Anisotropic Rabi model with a Kerr term: lowest level of a sector

A doublet (σz = ±1, σ₊ = σ₋† = |↑⟩⟨↓|) couples to an untruncated oscillator a. In units of a's quantum,
H = a†a + 0.5σz + 0.25a†²a² + (aσ₊ + a†σ₋) + 0.2(a†σ₊ + aσ₋).
Enclose the lowest energy E among the states that H connects to |0,↓⟩ (no quanta).

Bounds are rounded outwards (lower ones down, upper ones up). Gaps, misses and percentage errors come from the printed numbers.

aσ₊ annihilates |0,↓⟩, and a†σ₊ and a†σ₋ alternately generate |0,↓⟩, |1,↑⟩, |2,↓⟩, |3,↑⟩, |4,↓⟩, …. In this chain d(n) = ⟨n|H|n⟩ and β(n) = ⟨n−1|H|n⟩², counting sites from 0.
|2j,↓⟩: d(2j) = 2j − 0.5 + 0.25(2j)(2j−1) = j² + 1.5j − 0.5, β(2j) = 2j.
|2j+1,↑⟩: d(2j+1) = (2j+1) + 0.5 + 0.25(2j+1)(2j) = j² + 2.5j + 1.5, β(2j+1) = 0.04(2j+1).
Thus d = −0.5, 1.5, 2, 5, 6.5, 10.5, 13, 18, … and β = 0, 0.04, 2, 0.12, 4, 0.2, 6, 0.28, ….

For any weight q > 0, a link can lower the energy by at most qψ(n)² + (β/q)ψ(n−1)², by a completed square. So H ≥ diag R, with R(n) = d(n) − q(n) − β(n+1)/q(n+1) and q(0) = 0. The weights q(2j) = 2j and q(2j+1) = 2j+1 give
R(2j) = j² + 1.5j − 0.5 − 2j − 0.04 = j² − 0.5j − 0.54,
R(2j+1) = j² + 2.5j + 1.5 − (2j+1) − 1 = j² + 0.5j − 0.5.
So R = −0.54, −0.5, −0.04, 1, 2.46, … and E ≥ R(0) = −0.54.

Now keep sites 0 to 3 exact. Beyond site 3, R(n) ≥ R(4) = 2.46 ≥ x = −0.5326, so there the pivots of H − x, eliminated inwards by p(n) = d(n) − x − β(n+1)/p(n+1), are at least q(n). From q(4) = 4, rounding down:
p(3): 5.5326 − 4/4 → 4.5326
p(2): 2.5326 − 0.12/4.5326 → 2.5061
p(1): 2.0326 − 2/2.5061 → 1.2345
p(0): 0.0326 − 0.04/1.2345 → 0.0001
All are positive, so E ≥ −0.5326. The state ψ = (100, −16, 9, −1) has Σψ² = 10338 and Σdψ² = −5000 + 384 + 162 + 5 = −4449, and the links subtract 2(1600√0.04 + 144√2 + 9√0.12) ≥ 1053.5, so ⟨H⟩ ≤ (−4449 − 1053.5)/10338 ≤ −0.5322.

The coupling lowers the level by S = d(0) − E ≈ 0.0324. Each row is a separate certificate, whose pivots keep more digits than the worked ones.
last site kept | lower (pivots) | upper (chain cut there) | gap/S | time
1 | −0.539 | −0.519 | 0.62 | 3 ms
2 | −0.53252 | −0.53219 | 0.010 | 3 ms
3 | −0.532408 | −0.532368 | 0.0012 | 3 ms
4 | −0.53238859 | −0.53238845 | 4.3e-6 | 4 ms
5 | −0.5323885222 | −0.5323885164 | 1.8e-7 | 4 ms

The bound −0.54 misses by 23% of S, of which 67% is ⟨R⟩ − R(0) and 33% the dropped squares. Uncertified, ⟨a†a⟩ ≈ 0.0416 and ⟨σz⟩ ≈ −0.949.

Second-order perturbation theory about site 0 gives −0.5 − 0.04/2 ≈ −0.5200, which is too high by 38% of S. Fourth order adds (0.04/2²)(0.04/2 − 2/2.5) ≈ −0.0078, and the sum, −0.5278, is too high by 14% of S. Without the odd links (rotating-wave approximation) the lowest level is the unpaired |0,↓⟩, at −0.5, which is too high by 100% of S.

With the couplings scaled by λ, new round weights, and the miss and S taken from each row's upper bound:
λ | bound from the least R | E | its miss/S
0.25 | −0.502000 | [−0.501282, −0.501281] | 56%
0.5 | −0.506250 | [−0.505539, −0.505538] | 13%
1.5 | −0.7250 | [−0.6889, −0.6888] | 19%
2 | −1.520 | [−1.258, −1.257] | 35%
3 | −3.300 | [−2.723, −2.722] | 26%